Exactly solvable pieces for the mixed-spin (5/2, 1/2) Heisenberg model on a bond-depleted simple cubic lattice, J = (2/3, 1, 1/2)

Spins 5/2 (A sites) and 1/2 (B sites) sit on an infinite simple cubic lattice with 1/3 of its bonds removed. Its 3D cell has eight sites (A1 to A4, B1 to B4), and A1(1,0,0) is A1 shifted by (1,0,0) cells. Each cell's 16 bonds form three symmetry classes:
class 1, J₁ = 2/3: A1–A1(1,0,0), A2–A2(1,0,0), A3–A3(1,0,0), A4–A4(1,0,0) (making chains)
class 2, J₂ = 1: A1–B1, A1–B3, A2–B1, A2–B3, A3–B2, A3–B4, A4–B2, A4–B4 (making squares)
class 3, J₃ = 1/2: A1–A3(0,0,1), A1–A4(0,1,1), A2–A3, A2–A4(0,1,0) (making squares)
H = Σ J Sᵢ·Sⱼ counts each bond once, with ħ = 1. Bound the ground-state energy per site, e.

Decimal bounds are rounded outwards (lower ones down, upper ones up). Gaps and percentages come from the printed numbers.

Let cₖ be the mean of ⟨S·S⟩ over class k. The classes have 1/2, 1 and 1/2 bonds per site, so e = (1/3)c₁ + c₂ + (1/4)c₃. An operator inequality on a small piece, averaged over its symmetry copies, constrains c₁, c₂ and c₃ in any state. Minimizing e under such constraints gives a lower bound. A piece's sites are numbered as listed, and a sum of spins shares its letter with its quantum number.

Single bonds allow −35/4 ≤ c₁, c₃ ≤ 25/4 for spins 5/2 and 5/2 and −7/4 ≤ c₂ ≤ 5/4 for spins 1/2 and 5/2, so e ≥ −329/48, with the optimum c = (−35/4, −7/4, −35/4).

Stars.
(a) On the two-arm star {B1, A1, A2}, K = S₂+S₃ and T = S₁+K give S₁·K = (1/2)T(T+1) − (1/2)K(K+1) − 3/8, with minimum −3 at (K, T) = (5, 9/2) (next −5/2 at (4, 7/2), then −2 at (3, 5/2)). Its two bonds of class 2 give 2c₂ ≥ −3, which the last optimum's −7/2 violates.
(b) On the four-arm star {A1, B1, B3, A1(1,0,0), A1(−1,0,0)}, K = S₂+S₃+S₄+S₅ and T = S₁+K give S₁·K = (1/2)T(T+1) − (1/2)K(K+1) − 35/8, with minimum −35/2 at (K, T) = (6, 7/2) (next −15 at (5, 5/2), then −13 at (6, 9/2)). Its bonds 1–4, 1–5 (class 1) and 1–2, 1–3 (class 2) give 2c₁ + 2c₂ ≥ −35/2, which the last optimum's −21 violates.
(c) On the six-arm star {A1, B1, B3, A1(1,0,0), A1(−1,0,0), A3(0,0,1), A4(0,1,1)}, K = S₂+…+S₇ and T = S₁+K give S₁·K = (1/2)T(T+1) − (1/2)K(K+1) − 35/8, with minimum −30 at (K, T) = (11, 17/2) (next −55/2 at (10, 15/2), then −25 at (9, 13/2)). Its bonds 1–4, 1–5 (class 1), 1–2, 1–3 (class 2) and 1–6, 1–7 (class 3) give 2c₁ + 2c₂ + 2c₃ ≥ −30, which the last optimum's −77/2 violates.
By (a), (b) and (c), e = (1/3)(2c₂) + (1/24)(2c₁ + 2c₂) + (1/8)(2c₁ + 2c₂ + 2c₃) ≥ −1 − 35/48 − 15/4 = −263/48, now at c = (−29/4, −3/2, −25/4).

Complete multipartite pieces.
(d) On the square {B1, B3, A1, A2} (opposite corners first), K = S₁+S₂, L = S₃+S₄ and T = K+L give K·L = (1/2)T(T+1) − (1/2)L(L+1) − (1/2)K(K+1), with minimum −6 at (K, L, T) = (1, 5, 4) (next −5 at (1, 4, 3)). Its four bonds of class 2 give 4c₂ ≥ −6, which the last optimum's −6 just meets.
They gain nothing, as c = (−29/4, −3/2, −25/4) still satisfies all 3 inequalities kept for these pieces. The others are 4c₃ ≥ −30, from equal weights on the square {A1, A2(0,0,1), A3(0,0,1), A4(0,1,1)} (opposite corners first); and 2c₁ + 2c₃ ≥ −30, from equal weights on the square {A1, A3(1,0,1), A1(1,0,0), A3(0,0,1)} (opposite corners first).

Trial states give upper bounds.
Put A3, A4, B1 and B3 down and A1, A2, B2 and B4 up, reversing with each step along the first axis. Then 4 of 4, 8 of 8 and 4 of 4 bonds are antiparallel, so c = (−25/4, −5/4, −25/4) and e ≤ −235/48 < −4.8958.
On each antiparallel bond, with i up and j down, now apply exp(−2iθ SˣᵢSʸⱼ), and write s = sin θ, u = cos θ. These gates commute, and a partner of spin S shortens a site's mean spin by u^(2S). Summing 2S over a site's partners gives m = 22 (A1, A2, A3, A4) and 10 (B1, B2, B3, B4). With g = uᵐ⁻¹, a gated bond's ⟨S·S⟩ is multiplied by gᵢgⱼ + s(gᵢ + gⱼ):
  c₁ = −(25/4)u⁴² − (25/2)su²¹
  c₂ = −(5/4)u³⁰ − (5/4)su⁹ − (5/4)su²¹
  c₃ = −(25/4)u⁴² − (25/2)su²¹
At s = 0.05, c ≈ (−6.5387, −1.3266, −6.5387) and e ≤ −5.1408.

Each row keeps the pieces above it, except in the last column. Gaps run from the exact fractions above to the −5.1408 of the gated state, relative to its magnitude.
pieces added | inequalities kept for these pieces (the strongest for each left side) | e ≥ | gap | e ≥ from these and single bonds
single bonds | 6 | −6.8542 | 33% | −6.8542
stars | 16 | −5.4792 | 6.6% | −5.4792
complete multipartite pieces | 3 | −5.4792 | 6.6% | −5.9792
The last column also rests on:
  for complete multipartite pieces, e = (1/12)c₁ + (1/4)(4c₂) + (1/8)(2c₁ + 2c₃) ≥ −35/48 − 3/2 − 15/4 = −287/48
Of the inequalities kept in all rows together, 13 aren't printed above, as no bound in the table needs them.

So −5.4792 ≤ e ≤ −5.1408. The gated state leaves slack 0.3468 in (a), 1.7694 in (b) and 1.1920 in (c). Multiplied by 1/3, 1/24 and 1/8, that is 34%, 22% and 44% of the gap of 0.3384. With e ≤ −5.1408, single bonds and the lettered inequalities force −7.758 ≤ c₁ ≤ −4.359; −1.500 ≤ c₂ ≤ −0.992; c₃ ≤ −4.896.

Varying J₁ alone also uses:
  2c₂ + 2c₃ ≥ −35/2, from equal weights on the four-arm star {A1, B1, B3, A3(0,0,1), A4(0,1,1)}
The bound is then a broken line:
J₁ | optimal c | e ≥
0 to 1/2 | (−25/4, −3/2, −29/4) | −53/16 − (25/8)J₁
1/2 to 2 | (−29/4, −3/2, −25/4) | −49/16 − (29/8)J₁